LiHe₂⁵⁺ as an unsymmetric line: a lower bound from the local energy of a Jastrow function, built term by term from a shortlist

Two electrons move around these fixed nuclei, with positions (x, y, z) in bohr:
  1: charge 3 at (0, 0, 0.037)
  2: charge 2 at (0, 0, 0.537)
  3: charge 2 at (0, 0, −0.663)
E is the ground-state energy. In atomic units, without the constant repulsion between the nuclei, H = −∇²/2 + V, where ∇ acts on the coordinates of both electrons, u is the distance between them, and V is 1/u plus the sum over electrons and nuclei of −(charge)/(distance). Write Δ for ∇².
A variational calculation with many Gaussians gives −20.262, a little above E (computed). The task is to prove a lower bound without a basis set.

Terms that are alike share a coefficient, and are written as sums:
  Σ is over all the nuclei
  Σ_A is over nucleus 1
  Σ_B is over nucleus 2
  Σ_C is over nucleus 3
  Σ_M is over the pair (2, 3), 1.2 apart
Inside a sum, a is an electron's distance from the first nucleus and b from the second. So |∇a| = 1 and Δa = 2/a, and c = ∇a·∇b is the cosine of the angle between the directions to the two nuclei. Also r² = x² + y² + z². A term for one electron stands for its sum over both.
Terms for both electrons depend on u and, inside a sum, on the electrons' distances a₁ and a₂ from the nucleus, on Hylleraas's coordinates s = a₁ + a₂ and t = a₁ − a₂, and on the scalar product h of their positions measured from it. In those terms p = a₁a₂, and c is instead h/p, the cosine of the angle between the electrons. Then
  |∇s|² = 2, |∇t|² = 2, |∇u|² = 2, |∇h|² = (s² + t²)/2, ∇s·∇t = 0, ∇s·∇u = s(1 − c)/u, ∇s·∇h = sc, ∇t·∇u = t(1 + c)/u, ∇t·∇h = −tc, ∇u·∇h = −u, Δs = 2s/p, Δt = −2t/p, Δu = 4/u, Δh = 0.
They may also use v = z/√(0.2 + r²), with a subscript for the electron.

The local energy of φ = exp(−S) is
  W = Hφ/φ = V + ΔS/2 − |∇S|²/2.
For any state ψ, integration by parts gives ⟨ψ|H − W|ψ⟩ = ∫|∇ψ − ψ∇φ/φ|²/2 ≥ 0, so E ≥ inf W (Barta's inequality). Here S must be finite inside the region. It may have cusps, but no kink across a surface, which would add a delta function to W. W is concave in the coefficients of S, so optimizing them is a convex problem with one constraint for each configuration, and only a few constraints are active. Adding a multiple of f to S changes W at the rate Δf/2 − ∇S·∇f. It can raise the best bound by at most its coefficient times the sum of these rates, weighted by the active constraints' Lagrange multipliers. Limits are for ε → 0⁺. Where W diverges, the constraint is that its leading coefficient is not negative, and the rates are those of that coefficient. The rates use the printed coefficients. Multipliers and optimized values are only computed. The multipliers add up to 1, apart from those where W diverges, and negligible ones are left out. “Proved” means that W ≥ the bound was verified for all configurations by interval arithmetic on boxes, with 1/r as a coordinate far away, and with each pole bounded through its coefficient. In six dimensions that is costly, so only the last S is proved. To keep it affordable, the optimization holds the coefficient of each pole at a nucleus above 0.036, and that of 1/u above 0.15. The proved bound is rounded down, and the gaps and the final percentage come from the printed energies.

Start with S = α Σ_A(a) + β Σ_B(a) + γ Σ_C(a), a product of orbitals on all the nuclei. W's poles at the nuclei must not be negative, so α ≥ 3, β ≥ 2 and γ ≥ 2. But far away all the ∇a are parallel, so |∇S|² tends to at least 98, and the best bound is only −49. S needs each cusp only near its own nucleus.

The first new term comes from a scan of logarithms and reciprocals of sums over the nuclei, with constants sized from the charges and the variational calculation. Every candidate in turn is added, with all the coefficients roughly optimized, and one is picked by how much of the gap to the computed E it closes, with a penalty for its length. The other candidates shown are sampled afterwards, favouring those that gain, but leaving out any that beat it or nearly tie.

Round 1. About 170 candidates are tried for a term δf, including these:
  f = ln(2 Σ_A(exp(−2.5a)) + Σ_B(exp(−2.5a)) + Σ_C(exp(−2.5a))).
  f = ln(Σ_A(exp(−4a)) + Σ_B(exp(−4a)) + 0.7 Σ_C(exp(−4a))).
  f = ln(Σ(1/(2 + a))), for which, with m for the sum, ∇m = Σ((−1/(2 + a)²)∇a), Δm = Σ(2/(2 + a)³ − 2/(a(2 + a)²)) and Δf = Δm/m − |∇m|²/m².
With all the coefficients optimized again:
  f | best δ | bound
  ln(2 Σ_A(exp(−2.5a)) + Σ_B(exp(−2.5a)) + Σ_C(exp(−2.5a))) | −1.1 | −21.4
  ln(Σ_A(exp(−4a)) + Σ_B(exp(−4a)) + 0.7 Σ_C(exp(−4a))) | −0.47 | −21.9
  ln(Σ(1/(2 + a))) | −17 | −23.7
Keep ln(2 Σ_A(exp(−2.5a)) + Σ_B(exp(−2.5a)) + Σ_C(exp(−2.5a))), so that S = α Σ_A(a) + β Σ_B(a) + γ Σ_C(a) + δ ln(2 Σ_A(exp(−2.5a)) + Σ_B(exp(−2.5a)) + Σ_C(exp(−2.5a))).
Refined further, the optimum has δ ≈ −1.13, γ ≈ 0.167, β ≈ 0.308 and α ≈ 0.744, and before rounding gives inf W ≈ −21.45 (computed), which leaves a gap of 1.2 to the computed E.
At the optimum, the active constraints are:
  (1) electron 1 at (0.31, 0, −0.08), 0.33 from nucleus 1; electron 2 at (−0.34, 0, 0.26), 0.41 from nucleus 1; u ≈ 0.73: multiplier 0.83
  (2) electron 1 at (−0.02, 0, 0.67), 0.13 from nucleus 2; electron 2 at (0.13, 0, −0.12), 0.20 from nucleus 1; u ≈ 0.80: multiplier 0.17
  (3) electron 1 at (ε, 0, 0.037), on nucleus 1; electron 2 at (0.5, 0, −3.5), 2.9 from nucleus 3; u ≈ 3.6: εW → α − 2.03δ − 3 (to three digits), multiplier 0.97

Later terms often gain nothing until others are there, so a larger search, which is not shown, first makes a shortlist. From about 290 simple terms, sized in the same way, it adds many to S, picking each to reduce the mean square of W's shortfall below a goal near the computed E. It then drops the least useful of them until eight are left, and repeats the adding and dropping twice more.
The later rounds go back to the S of round 1, and only decide in what order to add these terms, and when to stop. Each optimizes roughly with every unused one, then fully with the three that look best, and keeps the best of those. Their pairs are tried too, and the best pair is kept instead if it does clearly better and none of the three gains much alone. Only then are the pairs shown, without near-ties. A few other terms are drawn at random for comparison. They are never kept, and are left out if they nearly tie with the best of the three, or beat it.

Round 2. The shortlist has eight candidates for a term ηf, and these look best:
  f = Σ(u/(2 + s)²), Δf = Σ(4/(u(2 + s)²) − 4s(1 − c)/(u(2 + s)³) − 4su/(p(2 + s)³) + 12u/(2 + s)⁴).
  f = u, Δf = 4/u.
  f = Σ(u³/(0.5 + s)³), Δf = Σ(24u/(0.5 + s)³ − 18su(1 − c)/(0.5 + s)⁴ − 6su³/(p(0.5 + s)⁴) + 24u³/(0.5 + s)⁵).
Others, for comparison:
  f = Σ(1/(2 + s)), Δf = Σ(4/(2 + s)³ − 2s/(p(2 + s)²)).
  f = Σ(t²/(0.3 + s + u)²), Δf = Σ(4/(0.3 + s + u)² − 4t²/(p(0.3 + s + u)²) − 8t²(2 + c)/(u(0.3 + s + u)³) − 4st²/(p(0.3 + s + u)³) + 12st²(1 − c)/(u(0.3 + s + u)⁴) + 24t²/(0.3 + s + u)⁴).
  f = Σ_A(t²/(2 + s)³), Δf = Σ_A(4/(2 + s)³ − 4t²/(p(2 + s)³) − 6st²/(p(2 + s)⁴) + 24t²/(2 + s)⁵).
  f = Σ_M((a − b)⁴), Δf = Σ_M(8(a − b)³/a − 8(a − b)³/b + 24(1 − c)(a − b)²).
With all the coefficients optimized again:
  f | rates at (1), (2), (3) | weighted sum | best η | bound
  Σ(u/(2 + s)²) | −1.2, −1.6, −0.041 | −1.3 | −0.38 | −21.01
  u | −3.8, −4.1, 0 | −3.9 | −0.13 | −21.04
  Σ(u³/(0.5 + s)³) | −3.9, −8.1, −0.50 | −5.1 | −0.073 | −21.21
  Σ(1/(2 + s)) | 0.39, −0.027, −0.032 | 0.29 | no gain (meaning under about 1% of what is left to gain)
  Σ(t²/(0.3 + s + u)²) | 1.1, −0.95, −0.19 | 0.57 | no gain
  Σ_A(t²/(2 + s)³) | 0.095, −0.059, −0.081 | −0.0098 | no gain
  Σ_M((a − b)⁴) | 3.7, −46, 0 | −4.7 | −0.010 | −21.43
Keep Σ(u/(2 + s)²), so that S = α Σ_A(a) + β Σ_B(a) + γ Σ_C(a) + δ ln(2 Σ_A(exp(−2.5a)) + Σ_B(exp(−2.5a)) + Σ_C(exp(−2.5a))) + η Σ(u/(2 + s)²).
Refined further, the optimum has η ≈ −0.378, δ ≈ −1.14, γ ≈ 0.177, β ≈ 0.293 and α ≈ 0.721, and before rounding gives inf W ≈ −21.01 (computed), which leaves a gap of 0.75.
At the optimum, the active constraints are:
  (1) electron 1 at (0.26, 0, 0.53), 0.26 from nucleus 2; electron 2 at (0.22, 0, −0.1), 0.26 from nucleus 1; u ≈ 0.63: multiplier 0.6
  (2) electron 1 at (0.14, 0, 0.03), 0.14 from nucleus 1; electron 2 at (0.84, 0, −0.06), 0.85 from nucleus 1; u ≈ 0.71: multiplier 0.21
  (3) electron 1 at (0.21, 0, −0.05), 0.23 from nucleus 1; electron 2 at (0.26, 0, 0.58), 0.26 from nucleus 2; u ≈ 0.63: multiplier 0.11
  (4) electron 1 at (0.33, 0, −0.1), 0.36 from nucleus 1; electron 2 at (−0.31, 0.01, 0.29), 0.40 from nuclei 1 and 2; u ≈ 0.75: multiplier 0.04
  (5) electron 1 at (0.22, 0, −0.09), 0.25 from nucleus 1; electron 2 at (0.26, 0, 0.55), 0.26 from nucleus 2; u ≈ 0.64: multiplier 0.04
  (6) electron 1 at (ε, 0, 0.037), on nucleus 1; electron 2 at (1/ε, 0, −0.1/ε), far away: εW → α − 2.03δ − 3 (to three digits), multiplier 0.13

Round 3. The shortlist has seven candidates for a term ζf, and these look best:
  f = Σ(u³/(0.5 + s)³).
  f = Σ_M(ab/(a + b)), Δf = Σ_M(2a/(b(a + b)) + 2b/(a(a + b)) + 2c/(a + b) − 2a(2 + c)/(a + b)² − 2b(2 + c)/(a + b)² + 4ab(1 + c)/(a + b)³).
  f = Σ_A(1/((0.5 + a₁²)(0.5 + a₂²))).
Others, for comparison:
  f = ln(Σ_A(exp(−6a)) + 10 Σ_B(exp(−6a)) + Σ_C(exp(−6a))).
  f = ln(0.1 Σ_A(exp(−1.5a)) + Σ_B(exp(−1.5a)) + Σ_C(exp(−1.5a))).
  f = ln(0.7 Σ_A(exp(−2.5a)) + Σ_B(exp(−2.5a)) + Σ_C(exp(−2.5a))).
With all the coefficients optimized again:
  f | rates at (1), (2), (3), (4), (5), (6) | weighted sum | best ζ | bound
  Σ(u³/(0.5 + s)³) | 1.9, 4.4, 2.0, −3.7, 1.8, 0 | 2.2 | 0.063 | −20.94
  Σ_M(ab/(a + b)) | −0.024, −1.5, −0.36, −0.65, −0.14, 0 | −0.40 | −0.082 | −20.99
  Σ_A(1/((0.5 + a₁²)(0.5 + a₂²))) | 1.7, 1.4, 1.8, 1.8, 2.0, 0 | 1.7 | 0.034 | −20.98
  ln(Σ_A(exp(−6a)) + 10 Σ_B(exp(−6a)) + Σ_C(exp(−6a))) | −2.47, 9.01, −2.20, 5.81, −1.95, −3.97 | −0.19 | no gain
  ln(0.1 Σ_A(exp(−1.5a)) + Σ_B(exp(−1.5a)) + Σ_C(exp(−1.5a))) | −0.52, 2.7, −0.0057, 0.98, −0.32, −0.16 | 0.26 | no gain
  ln(0.7 Σ_A(exp(−2.5a)) + Σ_B(exp(−2.5a)) + Σ_C(exp(−2.5a))) | −0.11, 1.9, −0.018, 3.0, 0.066, −1.5 | 0.26 | no gain
Some pairs, as ζf + κg:
  f | g | best ζ, κ | bound
  Σ_A(1/((0.5 + a₁²)(0.5 + a₂²))) | Σ_M(ab/(a + b)) | 0.025, −0.037 | −20.97
  Σ(u³/(0.5 + s)³) | Σ_M(ab/(a + b)) | 0.069, −0.13 | −20.94
  Σ(u³/(0.5 + s)³) | Σ_A(1/((0.5 + a₁²)(0.5 + a₂²))) | 0.066, 0.033 | −20.89
Keep Σ(u³/(0.5 + s)³) and Σ_A(1/((0.5 + a₁²)(0.5 + a₂²))), so that S = α Σ_A(a) + β Σ_B(a) + γ Σ_C(a) + δ ln(2 Σ_A(exp(−2.5a)) + Σ_B(exp(−2.5a)) + Σ_C(exp(−2.5a))) + η Σ(u/(2 + s)²) + ζ Σ(u³/(0.5 + s)³) + κ Σ_A(1/((0.5 + a₁²)(0.5 + a₂²))).
Refined further, the optimum has κ ≈ 0.0329, ζ ≈ 0.0664, η ≈ −0.681, δ ≈ −1.13, γ ≈ 0.178, β ≈ 0.306 and α ≈ 0.791, and before rounding gives inf W ≈ −20.89 (computed), which leaves a gap of 0.63.
At the optimum, the active constraints are:
  (1) electron 1 at (0.17, 0, 0.02), 0.17 from nucleus 1; electron 2 at (0.67, 0, −0.12), 0.69 from nucleus 1; u ≈ 0.52: multiplier 0.33
  (2) electron 1 at (−0.05, 0, 0.74), 0.21 from nucleus 2; electron 2 at (0.21, 0, −0.13), 0.27 from nucleus 1; u ≈ 0.91: multiplier 0.26
  (3) electron 1 at (0.25, 0, −0.12), 0.30 from nucleus 1; electron 2 at (−0.27, 0, 0.28), 0.36 from nucleus 1; u ≈ 0.66: multiplier 0.18
  (4) electron 1 at (0.19, 0, −0.09), 0.23 from nucleus 1; electron 2 at (0.22, 0, 0.36), 0.28 from nucleus 2; u ≈ 0.45: multiplier 0.12
  (5) electron 1 at (0.17, 0, 0.03), 0.17 from nucleus 1; electron 2 at (0.28, 0, 0.4), 0.31 from nucleus 2; u ≈ 0.39: multiplier 0.1
  (6) electron 1 at (0, 0, 0.66), 0.12 from nucleus 2; electron 2 at (0, 0, −1.19), 0.53 from nucleus 3; u ≈ 1.8: multiplier 0.01

Round 4. The shortlist has five candidates for a term νf, and these look best:
  f = Σ_A(t²/(0.5 + u)²), Δf = Σ_A(4/(0.5 + u)² − 4t²/(p(0.5 + u)²) − 8t²(2 + c)/(u(0.5 + u)³) + 12t²/(0.5 + u)⁴).
  f = ln(Σ(1/(0.5 + a))), for which, with m for the sum, ∇m = Σ((−1/(0.5 + a)²)∇a), Δm = Σ(2/(0.5 + a)³ − 2/(a(0.5 + a)²)) and Δf = Δm/m − |∇m|²/m².
  f = Σ_M(ab/(a + b)).
Others, for comparison:
  f = Σ_M(1/(a + b)), Δf = Σ_M(−2/(a(a + b)²) − 2/(b(a + b)²) + 4(1 + c)/(a + b)³).
  f = ln(Σ(1/(0.5 + a)⁴)), for which, with m for the sum, ∇m = Σ((−4/(0.5 + a)⁵)∇a), Δm = Σ(20/(0.5 + a)⁶ − 8/(a(0.5 + a)⁵)) and Δf = Δm/m − |∇m|²/m².
With all the coefficients optimized again:
  f | rates at (1), (2), (3), (4), (5), (6) | weighted sum | best ν | bound
  Σ_A(t²/(0.5 + u)²) | −6.8, 0.34, 1.5, 1.6, −1.8, 0.66 | −1.9 | −0.019 | −20.87
  ln(Σ(1/(0.5 + a))) | 0.83, 1.2, 0.73, −0.45, −0.54, 0.77 | 0.62 | no gain
  Σ_M(ab/(a + b)) | −1.4, 0.053, −0.16, 0.56, −0.13, 1.3 | −0.41 | −0.055 | −20.88
  Σ_M(1/(a + b)) | 0.55, 1.2, −0.24, −1.2, −0.36, 2.5 | 0.30 | no gain
  ln(Σ(1/(0.5 + a)⁴)) | 3.0, 4.3, 8.8, 2.1, −2.4, −7.0 | 3.6 | no gain
Some pairs, as νf + τg:
  f | g | best ν, τ | bound
  Σ_M(ab/(a + b)) | ln(Σ(1/(0.5 + a))) | −0.57, −0.24 | −20.85
  Σ_A(t²/(0.5 + u)²) | Σ_M(ab/(a + b)) | −0.022, −0.096 | −20.84
  Σ_A(t²/(0.5 + u)²) | ln(Σ(1/(0.5 + a))) | −0.018, 0.039 | −20.85
Keep Σ_A(t²/(0.5 + u)²) and Σ_M(ab/(a + b)), so that S = α Σ_A(a) + β Σ_B(a) + γ Σ_C(a) + δ ln(2 Σ_A(exp(−2.5a)) + Σ_B(exp(−2.5a)) + Σ_C(exp(−2.5a))) + η Σ(u/(2 + s)²) + ζ Σ(u³/(0.5 + s)³) + κ Σ_A(1/((0.5 + a₁²)(0.5 + a₂²))) + ν Σ_A(t²/(0.5 + u)²) + τ Σ_M(ab/(a + b)).
Refined further, the optimum has τ ≈ −0.0988, ν ≈ −0.022, κ ≈ 0.0211, ζ ≈ 0.0597, η ≈ −0.692, δ ≈ −1.14, γ ≈ 0.214, β ≈ 0.381 and α ≈ 0.717, and before rounding gives inf W ≈ −20.84 (computed), which leaves a gap of 0.58.
At the optimum, the active constraints are:
  (1) electron 1 at (0.22, 0, −0.14), 0.28 from nucleus 1; electron 2 at (0.25, 0, 0.36), 0.31 from nucleus 2; u ≈ 0.50: multiplier 0.53
  (2) electron 1 at (−0.27, 0, 0.04), 0.27 from nucleus 1; electron 2 at (1.41, 0, 0.04), 1.4 from nucleus 1; u ≈ 1.7: multiplier 0.2
  (3) electron 1 at (0.19, 0, 0.01), 0.19 from nucleus 1; electron 2 at (0.84, 0, −0.15), 0.86 from nucleus 1; u ≈ 0.67: multiplier 0.16
  (4) electron 1 at (0.22, 0, −0.14), 0.28 from nucleus 1; electron 2 at (−0.08, 0, 0.81), 0.28 from nucleus 2; u ≈ 1.0: multiplier 0.11
  (5) electron 1 at (ε, 0, 0.037), on nucleus 1; electron 2 at (15.1, 0, 7.6), 17 from nuclei 1, 2 and 3; u ≈ 17: εW → α − 2.03δ − 0.00501η − 0.158ζ − 0.112ν − 3 (to three digits), multiplier 0.69
  (6) electron 1 at (ε, 0, 0.537), on nucleus 2; electron 2 at (3, 0, −9), 8.9 from nucleus 3; u ≈ 10: εW → β − 1.54δ − 0.0116η − 0.247ζ + τ − 2 (to three digits), multiplier 0.61

Round 5. The shortlist has three candidates for a term ξf:
  f = ln(Σ(1/(0.5 + a))).
  f = u.
  f = (v₁ − v₂)²/(0.5 + u).
Others, for comparison:
  f = Σ_M((a − b)³), Δf = Σ_M(−6a²/b + 30a + 6b²/a − 30b − 12ac + 12bc).
  f = Σ_A(t²u/(2 + s)²), Δf = Σ_A(4t²(2 + c)/(u(2 + s)²) + 4u/(2 + s)² − 4t²u/(p(2 + s)²) + 4st²(c − 1)/(u(2 + s)³) − 4st²u/(p(2 + s)³) + 12t²u/(2 + s)⁴).
  f = ln(0.2 Σ_A(exp(−6a)) + Σ_B(exp(−6a)) + Σ_C(exp(−6a))).
  f = Σ(t²/(2 + s + u)²), Δf = Σ(4/(2 + s + u)² − 4t²/(p(2 + s + u)²) − 8t²(2 + c)/(u(2 + s + u)³) − 4st²/(p(2 + s + u)³) + 12st²(1 − c)/(u(2 + s + u)⁴) + 24t²/(2 + s + u)⁴).
With all the coefficients optimized again:
  f | rates at (1), (2), (3), (4), (5), (6) | weighted sum | best ξ | bound
  ln(Σ(1/(0.5 + a))) | 0.354, 2.29, 1.42, 2.06, −1.04, −1.11 | −0.30 | −0.40 | −20.77
  u | 1.2, −6.1, 2.8, −4.3, 0, 0 | −0.61 | −0.10 | −20.80
  (v₁ − v₂)²/(0.5 + u) | −12, 1.9, 4.6, −6.9, 0, 0 | −6.0 | −0.017 | −20.79
  Σ_M((a − b)³) | −0.34, −2.0, −1.2, 13, 0, 4.3 | 3.3 | 0.0087 | −20.82
  Σ_A(t²u/(2 + s)²) | 0.14, −1.1, 0.19, −0.19, −3.0, 0 | −2.2 | −0.074 | −20.83
  ln(0.2 Σ_A(exp(−6a)) + Σ_B(exp(−6a)) + Σ_C(exp(−6a))) | 0.67, 27, 18, 9.7, −4.5, −5.9 | 3.0 | 0.0069 | −20.83
  Σ(t²/(2 + s + u)²) | −0.010, −0.083, −0.42, −0.14, −0.039, −0.060 | −0.17 | −0.16 | −20.82
Keep ln(Σ(1/(0.5 + a))), so that S = α Σ_A(a) + β Σ_B(a) + γ Σ_C(a) + δ ln(2 Σ_A(exp(−2.5a)) + Σ_B(exp(−2.5a)) + Σ_C(exp(−2.5a))) + η Σ(u/(2 + s)²) + ζ Σ(u³/(0.5 + s)³) + κ Σ_A(1/((0.5 + a₁²)(0.5 + a₂²))) + ν Σ_A(t²/(0.5 + u)²) + τ Σ_M(ab/(a + b)) + ξ ln(Σ(1/(0.5 + a))).
Refined further, the optimum has ξ ≈ −0.409, τ ≈ −0.988, ν ≈ −0.0435, κ ≈ 0.016, ζ ≈ 0.057, η ≈ −0.767, δ ≈ −1.19, γ ≈ 0.505, β ≈ 0.767 and α ≈ 0.182, and before rounding gives inf W ≈ −20.77 (computed), which leaves a gap of 0.51.
At the optimum, the active constraints with the largest multipliers, apart from those where W diverges, are:
  (1) electron 1 at (0.19, 0, 0.33), 0.28 from nucleus 2; electron 2 at (0.24, 0, −0.19), 0.33 from nucleus 1; u ≈ 0.52: multiplier 0.45
  (2) electron 1 at (0.23, 0, 0.32), 0.32 from nucleus 2; electron 2 at (0.57, 0, −0.28), 0.65 from nucleus 1; u ≈ 0.69: multiplier 0.15
  (3) electron 1 at (0, 0, −0.17), 0.21 from nucleus 1; electron 2 at (0, 0, 0.96), 0.42 from nucleus 2; u ≈ 1.1: multiplier 0.14
  (4) electron 1 at (0.17, 0, 0.01), 0.17 from nucleus 1; electron 2 at (0.82, 0, −0.2), 0.85 from nucleus 1; u ≈ 0.68: multiplier 0.12

Round 6. The shortlist has two candidates for a term θf:
  f = u.
  f = (v₁ − v₂)²/(0.5 + u).
Others, for comparison:
  f = Σ_M((a − b)²), Δf = Σ_M(12 − 4a/b − 4b/a − 4c).
  f = z²/√(0.1 + r²), Δf = −7z²/((0.1 + r²)√(0.1 + r²)) + 3r²z²/((0.1 + r²)²√(0.1 + r²)) + 2/√(0.1 + r²).
With all the coefficients optimized again:
  f | best θ | bound
  u | −0.11 | −20.73
  (v₁ − v₂)²/(0.5 + u) | −0.020 | −20.67
  Σ_M((a − b)²) | −0.057 | −20.72
  z²/√(0.1 + r²) | −0.032 | −20.73
Keep (v₁ − v₂)²/(0.5 + u), so that S = α Σ_A(a) + β Σ_B(a) + γ Σ_C(a) + δ ln(2 Σ_A(exp(−2.5a)) + Σ_B(exp(−2.5a)) + Σ_C(exp(−2.5a))) + η Σ(u/(2 + s)²) + ζ Σ(u³/(0.5 + s)³) + κ Σ_A(1/((0.5 + a₁²)(0.5 + a₂²))) + ν Σ_A(t²/(0.5 + u)²) + τ Σ_M(ab/(a + b)) + ξ ln(Σ(1/(0.5 + a))) + θ(v₁ − v₂)²/(0.5 + u).
Refined further, the optimum has θ ≈ −0.0202, ξ ≈ −0.446, τ ≈ −1, ν ≈ −0.0805, κ ≈ 0.0143, ζ ≈ 0.0335, η ≈ −0.638, δ ≈ −1.16, γ ≈ 0.493, β ≈ 0.777 and α ≈ 0.217, and before rounding gives inf W ≈ −20.67 (computed), which leaves a gap of 0.41.
At the optimum, the active constraints are:
  (1) electron 1 at (0.13, 0, 0.4), 0.19 from nucleus 2; electron 2 at (0.21, 0, 0.03), 0.21 from nucleus 1; u ≈ 0.38: multiplier 0.31
  (2) electron 1 at (0.01, 0.11, −0.1), 0.18 from nucleus 1; electron 2 at (0.63, 0, −0.28), 0.71 from nucleus 1; u ≈ 0.65: multiplier 0.3
  (3) electron 1 at (−0.42, 0, 0.29), 0.49 from nuclei 1 and 2; electron 2 at (0.61, 0, −0.2), 0.65 from nucleus 1; u ≈ 1.1: multiplier 0.26
  (4) electron 1 at (0, 0, 0.73), 0.19 from nucleus 2; electron 2 at (0, 0, −1.01), 0.35 from nucleus 3; u ≈ 1.7: multiplier 0.08
  (5) electron 1 at (0.25, 0, 0.43), 0.27 from nucleus 2; electron 2 at (0.45, 0, −0.23), 0.52 from nucleus 1; u ≈ 0.69: multiplier 0.05
  (6) electron 1 at (ε, 0, 0.037), on nucleus 1; electron 2 at (1/ε, 0, −0.1/ε), far away: εW → α − 2.03δ − 1.04ξ − 3 (to three digits), multiplier 0.42

Round 7. The shortlist has one candidate for a term ωf:
  f = u.
Another, for comparison:
  f = z²/(0.3 + r²)², Δf = 2/(0.3 + r²)² − 28z²/(0.3 + r²)³ + 24r²z²/(0.3 + r²)⁴.
With all the coefficients optimized again:
  f | rates at (1), (2), (3), (4), (5), (6) | weighted sum | best ω | bound
  u | 3.8, 0.27, −5.1, −7.0, 0.26, 0 | −0.61 | −0.15 | −20.61
  z²/(0.3 + r²)² | −1.2, 2.6, 1.9, −0.92, −3.7, 0 | 0.64 | no gain
Keep u, so that S = α Σ_A(a) + β Σ_B(a) + γ Σ_C(a) + δ ln(2 Σ_A(exp(−2.5a)) + Σ_B(exp(−2.5a)) + Σ_C(exp(−2.5a))) + η Σ(u/(2 + s)²) + ζ Σ(u³/(0.5 + s)³) + κ Σ_A(1/((0.5 + a₁²)(0.5 + a₂²))) + ν Σ_A(t²/(0.5 + u)²) + τ Σ_M(ab/(a + b)) + ξ ln(Σ(1/(0.5 + a))) + θ(v₁ − v₂)²/(0.5 + u) + ωu.
Refined further, the optimum has ω ≈ −0.149, θ ≈ −0.0199, ξ ≈ −0.472, τ ≈ −1.15, ν ≈ −0.101, κ ≈ 0.0195, ζ ≈ 0.0764, η ≈ −0.311, δ ≈ −1.18, γ ≈ 0.576, β ≈ 0.875 and α ≈ 0.154, and before rounding gives inf W ≈ −20.61 (computed), which leaves a gap of 0.35.

With the coefficients rounded one at a time, optimizing the rest again, and with room left for the interval arithmetic,
  S = 0.12 Σ_A(a) + 0.894 Σ_B(a) + 0.59 Σ_C(a) − 1.18 ln(2 Σ_A(exp(−2.5a)) + Σ_B(exp(−2.5a)) + Σ_C(exp(−2.5a))) − 0.32 Σ(u/(2 + s)²) + 0.08 Σ(u³/(0.5 + s)³) + 0.02 Σ_A(1/((0.5 + a₁²)(0.5 + a₂²))) − 0.1 Σ_A(t²/(0.5 + u)²) − 1.2 Σ_M(ab/(a + b)) − 0.5 ln(Σ(1/(0.5 + a))) − 0.02(v₁ − v₂)²/(0.5 + u) − 0.15u
is proved to give E ≥ −20.66. Without the electrons' repulsion the energy would be −22.27 (computed), so the bound recovers about 80% of what the repulsion adds.